Two proposed lower bounds for masses 3, 1 and ∞ and charges −1, −3/2 and 3

In the 3D continuum (ħ = 1), three particles with masses 3, 1 and ∞ and charges −1, −3/2 and 3 have
H = p₁²/6 + p₂²/2 + 3/(2r₁₂) − 3/r₁₃ − 9/(2r₂₃).
E is the bottom of the spectrum, with particle 3 fixed.
Test these claims.
(a) Particle 1 has at least −27/2, and screens particle 2's attraction from 9/2 to 3, so E ≥ −27/2 − 1·3²/2.
(b) In exp(−9r₁₃ − 9r₂₃/2), H has a mean of −18.1250 and a variance of 22.54. Free particles have energy 0, so by Temple's inequality E ≥ −18.1250 − 22.54/18.1250.

Final and intermediate bounds are rounded outwards (lower ones down, upper ones up) unless marked otherwise, with their coefficients rounded in the safe direction and a claim's variance up. The gap comes from the printed bounds.

1. A trial state. Any state's mean energy bounds E from above. Put r₁₂ = x + y, r₁₃ = x + z, r₂₃ = y + z, with volume r₁₂r₁₃r₂₃ dx dy dz. For the weight exp(−αx − βy − γz), let Π = αβγ. In units of 1/Π³, the overlap (the integral of 1) is 2(α + β + γ)(αβ + αγ + βγ) − 4Π, and the integral of 1/r₁₂ is 2α²β² + (α + β + γ)Π. By parts, ψ = e^(−F) has ⟨p²⟩ = ⟨∇²F⟩/2. Take ψ = exp(r₁₂/2 − 13r₁₃/2 − 3r₂₃).
ψ² has (α, β, γ) = (12, 5, 19), Π = 1140 and overlap 2·36·383 − 4·1140 = 23016. 1/r₁₂ gives 2·60² + 41040 = 48240, 1/r₁₃ gives 2·228² + 41040 = 145008 and 1/r₂₃ gives 2·95² + 41040 = 59090.
Then p₁² gives −(1/2)·48240 + (13/2)·145008 = 918432 and p₂² gives −(1/2)·48240 + 3·59090 = 153150. The kinetic energy is (1/6)·918432 + (1/2)·153150 = 229647 and the net attraction is −(3/2)·48240 + 3·145008 + (9/2)·59090 = 628569.
Multiplying the exponents by λ gives ⟨H⟩ ≤ 9.97772λ² − 27.3100λ. At λ ≈ 1.369, E ≤ −27.3100²/(4·9.97772) ≤ −18.687.

2. A bound that holds. Without 3/(2r₁₂) the ground state is exp(−9r₁₃ − 9r₂₃/2), at −27/2 − 81/8 = −189/8, and the next level is 243/32 higher. The bare ground state has ⟨r₁₂⟩ = 3/18 + 3/9 − (3·9² + 7·9·(9/2) + 3·(9/2)²)/(2·(27/2)³) = 185/486, so by Cauchy–Schwarz 3/(2r₁₂) is at least (3/2)/(185/486) times its projector. That lifts this one state and leaves the next level where it is.
E ≥ −189/8 + min((3/2)/(185/486), 243/32) ≥ −19.685.

3. The claims.
(a) comes to −18, and is false: the trial state lies at least 0.687 below it. By Newton's theorem 3/(2r₂₃) is the most that a spherical cloud can repel, so this is an upper bound.
(b) comes to about −19.369, which the bounds here don't decide. The argument fails. Temple needs the rest of the spectrum to lie above 0, but a continuum already starts at −27/2.

Result: −19.685 ≤ E ≤ −18.687. The gap is 5.3% of the trial state's total binding, 18.687.